Relaxation rate of a kinetically constrained three-state chain

In equilibrium the sites of an infinite chain independently hold 0, 1 or 2, with probabilities 1/2, 1/4 and 1/4. Site i is redrawn at rate 1 in the surroundings ·1 and at rate 2 in the surroundings ·2 (the dot is site i), and is frozen otherwise. Bound the generator's gap Δ.

All bounds are rounded outwards (lower ones down, upper ones up). The percentage width comes from the printed bounds, as does the percentage after “at least”, which is rounded down.

Minus the generator is H = Σhᵢ, where hᵢ = g(1 − average over site i), and the rate g depends on the context, which is written with a dot for that site. A site with 1 on its right is always mobile, so that string can spread to free any site, and only constants are invariant.

On 2 free sites (in parentheses) between fixed ones, the nonzero blocks of H are
(00,01,02,10,11,12,20,21,22)1: [[2,−1,−1,0,0,0,0,0,0], [−2,5,−1,0,−1,0,0,−1,0], [−2,−1,7,0,0,−2,0,0,−2], [0,0,0,2,−1,−1,0,0,0], [0,−2,0,−2,6,−1,0,−1,0], [0,0,−4,−2,−1,9,0,0,−2], [0,0,0,0,0,0,2,−1,−1], [0,−2,0,0,−1,0,−2,6,−1], [0,0,−4,0,0,−2,−2,−1,9]]/4, characteristic polynomial x(x − 1)²(4x³ − 20x² + 27x − 7)², eigenvalues 0, 0.338 (×2), 1 (×2), 1.82 (×2), 2.84 (×2)
(00,01,02,10,11,12,20,21,22)2: [[4,−2,−2,0,0,0,0,0,0], [−4,8,−2,0,−1,0,0,−1,0], [−4,−2,10,0,0,−2,0,0,−2], [0,0,0,4,−2,−2,0,0,0], [0,−2,0,−4,9,−2,0,−1,0], [0,0,−4,−4,−2,12,0,0,−2], [0,0,0,0,0,0,4,−2,−2], [0,−2,0,0,−1,0,−4,9,−2], [0,0,−4,0,0,−2,−4,−2,12]]/4, characteristic polynomial x(x − 2)²(2x³ − 14x² + 27x − 10)², eigenvalues 0, 0.483 (×2), 2 (×2), 2.74 (×2), 3.77 (×2)
(01,11,21)0: [[2,−1,−1], [−2,3,−1], [−2,−1,3]]/4, eigenvalues 0, 1 (×2)
(02,12,22)0: [[2,−1,−1], [−2,3,−1], [−2,−1,3]]/2, eigenvalues 0, 2 (×2)

Upper bounds. A test function Σₓe^(ikx)uₓ gives Δ ≤ f/S, its Dirichlet form over its variance, per site. Below, [w] is 1 where the string w occurs and 0 elsewhere. For u = [000] at k = 0, f sums probability × rate × |change|² over one direction of each move that contributes: 00(1→0)1 1/64 × 1/2 × 1; 00(1→0)2 1/64 × 1 × 1; 00(2→0)1 1/64 × 1/2 × 1; 00(2→0)2 1/64 × 1 × 1. S is the Fourier sum of the covariances at all distances. The best few distinct bounds from each length of string, with k the best multiple of π/2 or π/3 for each u:
u | mean | covariance at distance 0, 1, … | k | S | f | Δ ≤
[0] | 1/2 | 1/4 | 0 | 1/4 | 3/16 | 3/4
[00] | 1/4 | 3/16, 1/16 | 0 | 5/16 | 3/32 | 3/10
[10] | 1/8 | 7/64, −1/64 | π | 9/64 | 3/64 | 1/3
[000] | 1/8 | 7/64, 3/64, 1/64 | 0 | 15/64 | 3/64 | 1/5
[100] | 1/16 | 15/256, −1/256, −1/256 | π/2 | 17/256 | 3/128 | 6/17
Optimizing u on 1, 2, 3, 4, 5 sites (2, 6, 18, 54, 162 parameters, 0.08 s) gives Δ ≤ 3/4, 0.280, 0.170, 0.125, 0.102.

Lower bounds. Let εₘ be the least nonzero level of m consecutive terms with the worst fixed boundary. Terms more than 1 apart commute, so their products are ≥ 0, and ‖h‖ ≤ 2. Squaring the block and adding its translates, as Knabe did, then gives Δ ≥ (mεₘ − 2)/(m − 1), which no length below makes positive. More flexibly, a semidefinite program makes Σᵢⱼhᵢhⱼ/(m − |i − j|) − γΣhᵢ/m + Y⊗1 − 1⊗Y ≥ 0 on the block, where Y acts on the excited states of m − 1 terms, within each class of strings that they connect. Over all translates Y cancels and only distant products are missing, so H² ≥ γH and Δ ≥ γ.
m | largest matrix | εₘ ≥ | that boundary | unknowns in Y | γ | seconds
2 | 9 | 0.3382 | …1 | 6 | fails (≈ −0.66) | 0.01
3 | 27 | 0.1870 | …1 | 78 | fails (≈ −0.056) | 0.03
4 | 81 | 0.1327 | …1 | 780 | 0.00482 | 0.5
5 | 243 | 0.1057 | …1 | 7260 | 0.0286 | 79

What mattered at m = 4. Each version of that inequality is limited by a worst block state (uncertified), whose products at distance 0, 1, … add up to about the best γ, in units of its energy. With Y = 0 it has 14, 35, 38, 13% of its energy on successive terms (averaged over degenerate states), whereas Y forces equal shares.
version | % of its energy in the leading contexts | products by distance | γ
Y = 0 | ·2: 59, ·1: 41 | 1.591, −2.024, 0.174, 0.006 | none
no products beyond distance 1 | ·2: 53, ·1: 47 | 1.527, −1.832 | none
full | ·1: 50, ·2: 50 | 1.4952, −1.6587, 0.1583, 0.0099 | 0.00482

So 0.0286 ≤ Δ ≤ 0.102, a width of 72% of the upper bound. The level ε₅ exceeds Δ by at least 3.6%.